The scattering parameter of the screened Coulomb potential of a 1s cloud in two dimensions, |m| = 1, bounded by its Born series

In the continuum in two dimensions, H = −∇² + g v(r) (ħ = 1, mass ½), with v(r) = (1 + 1/r)e^(−2r). At zero energy and |m| = 1 the radial function R approaches r − a/r. How tightly do N Born terms confine a at g = −4.8 and g = 20, and what changes with |m| = 2?

Bounds are rounded outwards (lower ones down, upper ones up), as is the limit on the eigenvalues x, but coefficients in formulas go to the nearest. Percentages, except shares of μ, come from the printed numbers.

In the Born series a = m₀g − m₁g² + m₂g³ − …, each order inserts v and the zero-energy Green function min(r, s)/(2 max(r, s)) once more. Piecewise Taylor polynomials enclose these nested integrals in 0.5 s:

m₀ = ∫ r³ v dr/2 = 5/16 = 0.3125
m₁ ≈ 0.03222656, m₂ ≈ 0.004652387, m₃ ≈ 0.0007313449, m₄ ≈ 0.0001181842, m₅ ≈ 0.00001928849, m₆ ≈ 3.159778×10⁻⁶

These are moments of a positive measure μ on the eigenvalues x of the Birman–Schwinger kernel K = √v (−∇²)⁻¹ √v, and a = ∫ g dμ/(1 + gx). Here Tr K = 3/8 = 0.375 and Tr K² ≈ 0.033392, which exceeds each x², so 0 < x < 1/5.4. For g > −5.4, Jensen's inequality for dμ shows that 0.312500g/(1 + 0.103125g) is below a for repulsion and above it for attraction. For x dμ it gives a ≤ 0.312500g − 0.0322266g²/(1 + 0.144365g). For (1 − 5.4x)dμ, whose mean is (m₁ − 5.4m₂)/(m₀ − 5.4m₁) ≈ 0.0512987, it gives a ≥ 0.191534g/(1 + 0.0512987g) + 0.120966g/(1 + 5g/27). With m₀m₂ − m₁² ≈ 0.00041532, m₀m₃ − m₁m₂ ≈ 0.000078615 and m₁m₃ − m₂² ≈ 1.9240×10⁻⁶, the two-point Gauss rule sharpens the first formula to (0.312500g + 0.0269258g²)/(1 + 0.189287g + 0.00463263g²). Decimals are shown rounded, while these formulas, the Born sums and the bounds use unrounded ones. The tables use such rules for N moments, fixing nodes at the ends of the range as needed (Radau, Lobatto), and gaps are relative to a as found by direct integration.

At g = −4.8 the sector has no bound state, since 4.8 < 5.4:
N | Born sum | lower | upper | gap
1 | −1.500 | −13.50 | −1.50 | 263%
2 | −2.242 | −8.19 | −2.97 | 115%
3 | −2.757 | −6.45 | −3.91 | 56%
4 | −3.145 | −5.69 | −4.43 | 28%
5 | −3.446 | −5.00 | −4.539 | 10%
6 | −3.682 | −4.651 | −4.5557 | 2.1%
7 | −3.868 | −4.5661 | −4.55702 | 0.20%
Direct integration (uncertified) gives −4.55714, so the four-term sum misses by 31% and the Gauss rule by 2.8%.

At g = 20 the series diverges, its radius being below m₀/m₁ ≈ 9.697:
N | Born sum | lower | upper | gap
1 | 6.250 | 1.32 | 6.25 | 188%
2 | −6.641 | 2.04 | 3.51 | 56%
3 | 30.58 | 2.40 | 2.94 | 21%
4 | −86.44 | 2.563 | 2.76 | 7.5%
5 | 291.8 | 2.586 | 2.640 | 2.1%
6 | −942.7 | 2.6185 | 2.633 | 0.55%
7 | 3102 | 2.6193 | 2.62185 | 0.097%
Direct integration (uncertified) gives 2.62126, so the upper bound has 70% of the slack at N = 4.

With |m| = 2, R approaches r² − a/r²:
m₀ = ∫ r⁵ v dr/4 = 21/32 = 0.65625
m₁ ≈ 0.009521484, m₂ ≈ 0.0003140499, m₃ ≈ 0.00001340545
Now Tr K = 3/16 = 0.1875 and Tr K² ≈ 0.0044905, so 0 < x < 1/14.9. For g > −14.9, 0.598298g/(1 + 0.00941355g) + 0.0579516g/(1 + 10g/149) ≤ a ≤ 0.656250g − 0.00952148g²/(1 + 0.0329833g). At g = −4.8 that is −3.4182 ≤ a ≤ −3.4106, around the integrated −3.41336, a gap of 0.22% instead of 56%. The Gauss rule (0.656250g + 0.0234916g²)/(1 + 0.0503056g + 0.000251328g²) gives a ≤ −3.41315. Numerically, the largest x is 1/18.96 instead of 1/6.090, and its share of μ 11% instead of 52%.